Orientation of ⁸⁸Sr⁸⁰Se in 10 kV/cm

Treat ⁸⁸Sr⁸⁰Se as a rigid linear rotor with B = 1.755 GHz. A static field of 10 kV/cm acts on its dipole of 10.65 D (B3LYP/def2-TZVPPD). The coupling is 0.5034 GHz per D·kV/cm. In units of B, rounded, with constants dropped and nuclear spin ignored,

H = J² − 30.5 cos θ,

where θ is the angle between axis and field. The angular momentum J has projection M = 2 on the field. Bound the lowest energy E in this sector, and its ⟨cos θ⟩. All claims are about this model, not about experiment.

Bounds, including derived ones and the tabulated min U and max U, are rounded outwards (lower ones down, upper ones up). Slacks come from the printed numbers.

Put c = cos θ and write the state's θ dependence as (1 − c²)f(c). Then H takes f to −(1 − c²)f″ + 6cf′ + (6 − 30.5c)f. Dropping the derivatives gives E ≥ −24.50, from c = 1. The field-free state f = 1 has ⟨c⟩ = 0 and ⟨c²⟩ = 1/7, so E ≤ 6.00.

For f = exp(∫W dc) the local energy is

U = 6 − 30.5c + 6cW − (1 − c²)(W′ + W²),

and Barta's inequalities put E between its least and greatest values on [−1, 1]. The least is concave in W, so finding a good polynomial W is a convex problem.

W = 3.1 gives U = −3.61 − 11.9c + 9.61c², with minimum −7.294 at c = 0.62.

W = 3.544 − 0.616c gives U ≈ −5.94394 − 4.86979c + 7.86848c² − 4.36621c³ + 0.37946c⁴, with minima −6.9348 at c = 0.52 and −6.9320 at c = 1.

W = 3.7129 − 1.0325c + 0.2648c² gives U ≈ −6.753126 − 1.085062c + 3.525718c² − 5.001927c³ + 2.962289c⁴ − 0.546812c⁵ + 0.070119c⁶, with minima −6.87393 at c = 0.33 and −6.87390 at c = 0.76.

In the table, Ritz's upper bound uses a polynomial f of one degree more than W. Degree 25 gives E ≤ −6.86680612, which is 12.9 below the field-free state's energy. Slack is the distance from min U up to that bound, relative to 12.9. The moments are those of the dual optimum, an uncertified distribution on the lowest points of U.

degree of W | min U | slack | max U | Ritz | ⟨c⟩ | ⟨c²⟩ | time
0 | −7.30 | 3.4% | 18 | −2.9 | 0.626 | 0.392 | 40 ms
1 | −6.935 | 0.53% | 12 | −5.94 | 0.621 | 0.422 | 50 ms
2 | −6.8740 | 0.056% | 7 | −6.73 | 0.620 | 0.426 | 70 ms
3 | −6.8686 | 0.014% | 4 | −6.855 | 0.621 | 0.426 | 90 ms
5 | −6.866899 | 0.00072% | −0.7 | −6.866788 | 0.621 | 0.426 | 200 ms
7 | −6.8668139 | 6.0×10⁻⁵% | −3.3 | −6.86680612 | 0.621 | 0.426 | 300 ms

The state of degree 25 has ⟨c⟩ = 0.621 and ⟨c²⟩ = 0.426. Altogether −6.8668139 ≤ E ≤ −6.86680612, or about −12.05 GHz for ⁸⁸Sr⁸⁰Se. Barta's lower bound is closer than Ritz's upper one at degree 0, 1, 2 and 3. The constant W = 30.5/6 would make U flat, and the bound exact, if the cos²θ coupling were W² ≈ 25.8 in place of 0.

E is concave in the coupling x = 30.5 of cos θ, with slope −⟨cos θ⟩. Lower bounds on either side (each from its own W), with the Ritz bound at x (rounded up), therefore enclose the slope. W of degree 0 gives E ≥ −1.4 at x = 20.5 and E ≥ −13.9 at 40.5, so (−1.4 + 6.8)/10 ≤ ⟨cos θ⟩ ≤ (−6.8 + 13.9)/10, or 0.54 ≤ ⟨cos θ⟩ ≤ 0.71. W of degree 1 gives E ≥ −5.11 at x = 27.5 and E ≥ −8.83 at 33.5, so (−5.11 + 6.86)/3 ≤ ⟨cos θ⟩ ≤ (−6.86 + 8.83)/3, or 0.583 ≤ ⟨cos θ⟩ ≤ 0.657. W of degree 7 gives E ≥ −6.848201 at x = 30.47 and E ≥ −6.885434 at 30.53, so (−6.848201 + 6.866806)/0.03 ≤ ⟨cos θ⟩ ≤ (−6.866806 + 6.885434)/0.03, or 0.62016 ≤ ⟨cos θ⟩ ≤ 0.62094. The mean dipole of ⁸⁸Sr⁸⁰Se along the field is between 6.6047 and 6.6131 D.

Gaps and ratios use the printed bounds unless stated. Intermediate decimals and uncertified values are each rounded from full precision. The final lower bound is the table's at degree 7.